Building the Kantorovich potential of four electrons on 9 sites of a simple cubic lattice

A finite lattice model has four electrons, at most one per site. The sites are A (1,1,0), B (1,2,0), C (2,2,0), D (3,2,0), E (0,0,1), F (1,0,1), G (1,1,1), H (1,2,1), J (1,2,2). The Coulomb pair energy 60/r is rounded to w = 60, 42, 35, 30, 27, 24, 21, 20, 16 at squared distances r² = 1, 2, 3, 4, 5, 6, 8, 9, 14. The mean occupations are ρ = A 0.7, B 0.6, C 0.4, D 0.1, E 0.1, F 0.3, G 0.8, H 0.7, J 0.3. A plan is a mixture of configurations (lists of occupied sites) with these means, and V is the least mean repulsion of any plan. No quantum state with these occupations has less.

The pair energies are
   B  C  D  E  F  G  H  J
A 60 42 27 35 42 60 42 27
B    60 30 24 27 42 60 30
C       60 20 24 35 42 27
D          16 20 24 27 21
E             60 42 27 24
F                60 30 27
G                   60 42
H                      60

Given any potential u on the sites, call a configuration's repulsion minus its sum of u its net energy. If c is the lowest of the 126 net energies, averaging gives V ≥ c + Σ u_i ρ_i. Start from the Hartree potential Σ_{j≠i} w_ij ρ_j, rounded: u = A 157, B 164, C 146, D 113, E 126, F 140, G 160, H 163, J 136. The lowest is BDFJ, with c = 155 − 164 − 113 − 140 − 136 = −398, so V ≥ −398 + 615.5 = 217.5.

If every lowest configuration has at most k electrons in a set S, but ρ(S) > k, raising u on S by δ gains δ(ρ(S) − k), until a fuller configuration ties. Each step scans many sets for an S with a large gain. It lists the configurations that are lowest, then one that ties with them soonest and its present net energy.
1. S = ABGH has ρ = 2.8 but gets 1 from BDFJ. BDFH has 2 there, at 194 − 164 − 113 − 140 − 163 = −386, so δ = 12. Now u = (169, 176, 146, 113, 126, 140, 172, 175, 136), c = −410, V ≥ 239.1.
2. S = ABGH has ρ = 2.8 but gets at most 2 from BDFH, BDFJ. ABFH has 3 there, at 261 − 169 − 176 − 140 − 175 = −399, so δ = 11. Now u = (180, 187, 146, 113, 126, 140, 183, 186, 136), c = −432, V ≥ 247.9.
3. S = ABCGH has ρ = 3.2 but gets at most 3 from ABFH, BDFH. ACGH has 4 there, at 281 − 180 − 146 − 183 − 186 = −414, so δ = 18. Now u = (198, 205, 164, 113, 126, 140, 201, 204, 136), c = −486, V ≥ 251.5.
4. S = DFGJ has ρ = 1.5 but gets 1 from ABFH, ACGH. BDGH has 2 there, at 243 − 205 − 113 − 201 − 204 = −480, so δ = 6. Now u = (198, 205, 164, 119, 126, 146, 207, 204, 142), c = −492, V ≥ 254.5.
5. S = EFG has ρ = 1.2 but gets 1 from ABFH, ACGH, BDGH. BEGH has 2 there, at 255 − 205 − 126 − 207 − 204 = −487, so δ = 5. Now u = (198, 205, 164, 119, 131, 151, 212, 204, 142), c = −497, V ≥ 255.5.
6. S = FG has ρ = 1.1 but gets 1 from ABFH, ACGH, BDGH, BEGH. BFGH has 2 there, at 279 − 205 − 151 − 212 − 204 = −493, so δ = 4. Now u = (198, 205, 164, 119, 131, 155, 216, 204, 142), c = −501, V ≥ 255.9.
7. S = CDEFJ has ρ = 1.2 but gets 1 from ABFH, ACGH, BDGH, BEGH, BFGH. ACFH has 2 there, at 222 − 198 − 164 − 155 − 204 = −499, so δ = 2. Now u = (198, 205, 166, 121, 133, 157, 216, 204, 144), c = −503, V ≥ 256.3.
8. S = J has ρ = 0.3 but gets none from ABFH, ACFH, ACGH, BDGH, BEGH, BFGH. ABGJ has 1 there, at 261 − 198 − 205 − 216 − 144 = −502, so δ = 1. Now u = (198, 205, 166, 121, 133, 157, 216, 204, 145), c = −503, V ≥ 256.6.

The lowest configurations can now be mixed into ρ, and such a plan attains the bound:
probability | configuration | repulsion | sum of u
0.3 | ABGJ | 60 + 60 + 27 + 42 + 30 + 42 = 261 | 764
0.2 | ACFH | 42 + 42 + 42 + 24 + 42 + 30 = 222 | 725
0.2 | ACGH | 42 + 60 + 42 + 35 + 42 + 60 = 281 | 784
0.1 | BDGH | 30 + 42 + 60 + 24 + 27 + 60 = 243 | 746
0.1 | BEGH | 24 + 42 + 60 + 42 + 27 + 60 = 255 | 758
0.1 | BFGH | 27 + 42 + 60 + 60 + 30 + 60 = 279 | 782
Hence V = 0.3·261 + 0.2·222 + 0.2·281 + 0.1·243 + 0.1·255 + 0.1·279 = 256.6, which is 51.29 below the mean field, Σ_{i<j} w_ij ρ_i ρ_j = 307.89. Relative to that 51.29, the gap was 76% initially, 17% after step 2, 4.1% after step 4, 1.4% after step 6 and 0.58% after step 7.

An error in the potential leaves the bound valid, at this price:
change | a lowest configuration | change in c | change in Σ u_i ρ_i | loss
u_G + 5 | ABGJ | −5 | 4 | 1
u_G − 5 | ABFH | 0 | −4 | 4
u_H + 5 | ABFH | −5 | 3.5 | 1.5
u_H − 5 | ABGJ | 0 | −3.5 | 3.5
u_C + 5 | ACFH | −5 | 2 | 3
u_C − 5 | ABFH | 0 | −2 | 2
u_J + 5 | ABGJ | −5 | 1.5 | 3.5
u_J − 5 | ABFH | 0 | −1.5 | 1.5